Rydberg blockade on an 8×5 array, at detuning Δ = 1

40 atoms sit on a square grid of spacing 1:
  1  2  3  4  5
  6  7  8  9 10
 11 12 13 14 15
 16 17 18 19 20
 21 22 23 24 25
 26 27 28 29 30
 31 32 33 34 35
 36 37 38 39 40
A radius of 1.2 blockades 67 pairs. No such pair may be doubly excited. In units of half the Rabi frequency, H = −Σ σˣᵢ − Δk on the allowed configurations, where k counts excited atoms and Δ = 1. Bound the lowest energy E₀.

Bounds, including those on Hψ/ψ, ⟨k⟩ and the cliques' levels, are rounded outwards (lower ones down, upper ones up). Widths come from the printed bounds.

Keeping the blockade only inside the cliques {1,6}, {2,3}, {4,9}, {5,10}, {7,8}, {11,16}, {12,13}, {14,15}, {17,22}, {18,19}, {20,25}, {21,26}, {23,24}, {27,32}, {28,29}, {30,35}, {31,36}, {33,34}, {37,38}, {39,40} enlarges the space, which can only lower the energy. Each clique is then a superatom whose drive grows as √size, with lowest level −(1 + √(1 + 4×2))/2 = −2, so E₀ ≥ −20×2 = −40. Keeping it inside the larger parts {1…20} and {21…40}, with 6743 and 6743 states, certified diagonalization gives E₀ ≥ −16.307 − 16.307 = −32.614.

Off-diagonal elements are ≤ 0, so E₀ ≥ min Hψ/ψ for any ψ > 0 (Barta). The N(k) configurations with k excitations leave at most F(k) atoms free to be excited. Take ψ = 1ᵏ. Then Hψ/ψ (last column) is lowest for an excited set that leaves the most free:
k | N | F | −k − k − F ≥
0 | 1 | 40 | −40
1 | 40 | 37 | −39
2 | 713 | 34 | −38
3 | 7500 | 32 | −38
4 | 51,991 | 30 | −38
5 | 251,354 | 28 | −38
6 | 875,407 | 26 | −38
7 | 2,239,218 | 24 | −38
8 | 4,255,370 | 22 | −38
9 | 6,047,712 | 20 | −38
10 | 6,450,890 | 18 | −38
11 | 5,175,586 | 16 | −38
12 | 3,130,171 | 14 | −38
13 | 1,432,508 | 12 | −38
14 | 499,425 | 10 | −38
15 | 133,914 | 8 | −38
16 | 27,841 | 6 | −38
17 | 4466 | 4 | −38
18 | 534 | 3 | −39
19 | 44 | 1 | −39
20 | 2 | 0 | −40
So this ψ gives E₀ ≥ −40.00. From above, ψ = 1.8ᵏ weights the rows by N×3.24ᵏ, mostly k = 10 (2.4%), k = 11 (6.3%), k = 12 (12.3%), k = 13 (18.2%), k = 14 (20.6%), k = 15 (17.9%), k = 16 (12.0%), k = 17 (6.3%) and k = 18 (2.4%). The unrounded weights give ⟨k⟩ ≥ 13.984, so E₀ ≤ −(1 + 2/1.8)⟨k⟩ ≤ −29.52.

Now let ψ be any function of k. Barta gives E₀ ≥ −38.01 if every ratio r(k) = ψ(k+1)/ψ(k) has F(k)r(k) ≤ 38.01 − k − k/r(k−1). Rounding each down:
  r(0) = 38.01/40 → 0.9502
  r(1) = (38.01 − 1 − 1/0.9502)/37 → 0.9718
  r(2) = (38.01 − 2 − 2/0.9718)/34 → 0.9985
  r(3) = (38.01 − 3 − 3/0.9985)/32 → 1.0001
  then 1.0003, 1.0004, 1.0004, 1.0005, 1.0006, 1.0007, 1.0009, 1.0012, 1.0017, 1.0026, 1.0046, 1.0098, 1.0275, 1.1162, 1.2946, 4.3336
and finally 38.01 − 20 − 20/4.3336 ≈ 13 ≥ 0. This is a tridiagonal eigenproblem with squared off-diagonals (k+1)F(k) = 40, 74, 102, 128, 150, 168, 182, 192, 198, 200, 198, 192, 182, 168, 150, 128, 102, 72, 57, 20. Rayleigh's upper bound replaces F(k) by its mean (k+1)N(k+1)/N(k), giving 40, 71.3, 94.7, 111, 121, 125, 125, 122, 115, 107, 97.1, 87.1, 77.3, 68.3, 60.3, 53.2, 46.4, 38.7, 29.7, 18.2.

Barta's and Rayleigh's bounds, each optimized separately, with parameters counted after symmetry and widths relative to the 9.74 that driving provably gains below −20:
  ψ(k), from the two tridiagonal eigenvalues (20 parameters): [−38.01, −29.74], 85%
The larger parts do better from below, and narrow that to [−32.614, −29.74], 30%.

Elsewhere ψ(k) gives [−8.69, −8.23] at Δ = −4, [−26.88, −21.04] at Δ = 0, [−52.04, −46.38] at Δ = 2 and [−401.03, −400.90] at Δ = 20. For large Δ the ends approach −20Δ − 20/Δ and −20Δ − 18.2/Δ.